Temple's bound by hand for the lowest S level of charges −2, −3, +6 with masses 8, 1, ∞

Particles 1, 2 and 3 have charges −2, −3, +6 and masses 8, 1, ∞, and move in continuous space. With ħ = 1,
H = p₁²/16 + p₂²/2 − 12/r₁ − 18/r₂ + 6/r₁₂,
where r₁ and r₂ are measured from particle 3.
The S sector has L = 0 and even parity. Its continuum starts at E∞ = −576, the 1s energy of the pair (1, 3). Enclose its lowest level E₁ with a single exponential, relative to the binding energy B = E∞ − E₁.

Bounds are rounded outwards (lower ones down, upper ones up). Gaps and the final percentages come from the printed numbers.

The next level. Removing the positive term 6/r₁₂ lowers the first levels to −738 (1s1s), −616.5 (1s2s) and −594 (1s3s). On 1s1s and 1s2s, r₁₂ has the matrix D ≈ [0.085217, −0.030654; −0.030654, 0.33381], and by Cauchy–Schwarz 1/r₁₂ is at least the operator that is D⁻¹ on them and 0 elsewhere (Bazley's projection). Adding 6D⁻¹ to their energies gives [−665.186, 6.687; 6.687, −597.912], with eigenvalues −665.84 and −597.25. 1s3s and the higher states stay put, so, rounding down, E₂ ≥ −597.3. With no level in between, (H − E₁)(H + 597.3) ≥ 0, which is Temple's E₁ ≥ ⟨H⟩ − σ²/(−597.3 − ⟨H⟩) for a state with ⟨H⟩ < −597.3 and variance σ².

An uncorrelated function. Take φ = exp(−96r₁ − 12r₂), with θᵢ the angle at particle i:
Hφ/φ = −648 − 6/r₂ + 6/r₁₂.
Here ⟨1/r₂⟩ = 12 and ⟨1/r₁₂⟩ = 2848/243, so ⟨H⟩ ≈ −648.000 − 72.000 + 70.321 = −649.679, which rounds up to −649.67. Also ⟨1/r₁₂²⟩ = 133120/441 − (524288/27783) ln(8) ≈ 262.62, ⟨1/r₂²⟩ = 288 and ⟨1/(r₂r₁₂)⟩ = 2176/9. The covariances of 1/r₂ and 1/r₁₂ are
[144.00, 101.14; 101.14, 125.26].
Weighted by the coefficients in Hφ/φ, the diagonal gives 5184 + 4509 and the cross terms −7282, so σ² ≈ 2411. Subtracting 2411/52.37 gives −695.8 ≤ E₁ ≤ −649.67.

A correlated function. Take φ = exp(−96r₁ − 16.5r₂ + 3.35r₁₂):
Hφ/φ ≈ −718.438 − 1.5/r₂ + 2.23125/r₁₂ + 40.2 cos θ₁ + 55.275 cos θ₂.
Here ⟨1/r₂⟩ ≈ 13.242, ⟨1/r₁₂⟩ ≈ 12.698, ⟨cos θ₁⟩ ≈ 0.16717 and ⟨cos θ₂⟩ ≈ 0.97261, so ⟨H⟩ ≈ −718.438 − 19.863 + 28.332 + 6.720 + 53.761 = −649.488, which rounds up to −649.48. The covariances of 1/r₂, 1/r₁₂, cos θ₁ and cos θ₂ are
[180.0, 117.4, 1.223, −0.6899; 117.4, 141.8, −0.1014, −0.5899; 1.223, −0.1014, 0.3252, −0.006144; −0.6899, −0.5899, −0.006144, 0.008476].
Weighted by the coefficients in Hφ/φ, the diagonal gives 405 + 706 + 526 + 26 and the cross terms −1010, so σ² ≈ 653. Subtracting 653/52.18 gives −662.00 ≤ E₁ ≤ −649.48.

For scale, a separate calculation with 111 Hylleraas terms gives −650.1788 ≤ E₁ ≤ −650.1753, whose upper end gives B ≈ 74.2. These are several choices of exp(−αr₁ − βr₂ + γr₁₂), some tuned on a coarse grid:
choice | α, β, γ | E₁ ≤ | σ² | E₁ ≥ | gap/B
hydrogenic | 96, 18, 0 | −634.95 | 9210 | −880 | 3.3
tuned for ⟨H⟩ at γ = 0 | 95.5, 12.5, 0 | −649.75 | 2470 | −696.9 | 0.64
tuned for Temple at γ = 0 | 96, 12, 0 | −649.67 | 2411 | −695.8 | 0.62
tuned for ⟨H⟩ | 96, 13.5, 1.15 | −649.97 | 1443 | −677.37 | 0.37
tuned for Temple | 96, 16.5, 3.35 | −649.48 | 653 | −662.00 | 0.17
exact cusps | 96, 18, 16/3 | −648.78 | 1326 | −674.54 | 0.35

One more term, ψ = (1 + t f) exp(−96r₁ − 16.5r₂ + 3.35r₁₂), with t chosen for the lower bound:
f | t | E₁ ≤ | σ² | E₁ ≥ | gap/B
r₁₂² | −3.9 | −648.41 | 584.3 | −659.85 | 0.15
r₁r₂ cos θ₃ | 18 | −649.81 | 335 | −656.19 | 0.086
r₂² | 6 | −649.50 | 609.3 | −661.18 | 0.16
The table leaves out f = r₁₂, (r₁ − r₂)², r₁r₂, r₁, r₂ and (r₁₂ − r₂), each of which removes under 3% of the lower bound's error. For f = r₁r₂ cos θ₃, in Lehmann's form, E₁ ≥ −597.3 + ‖(H + 597.3)ψ‖²/⟨ψ|H + 597.3|ψ⟩ ≈ −597.3 − (3376 − 32.36t + 0.9010t²)/(52.19 + 0.03207t − 0.001141t²), which at t = 18 is at least −656.19.

Measured from −650.1753, that function's upper bound is 0.49% of B higher and its lower bound 8.1% lower, against 120% without repulsion. Bazley's small matrix itself gives E₁ ≥ −665.9, which is 21% lower.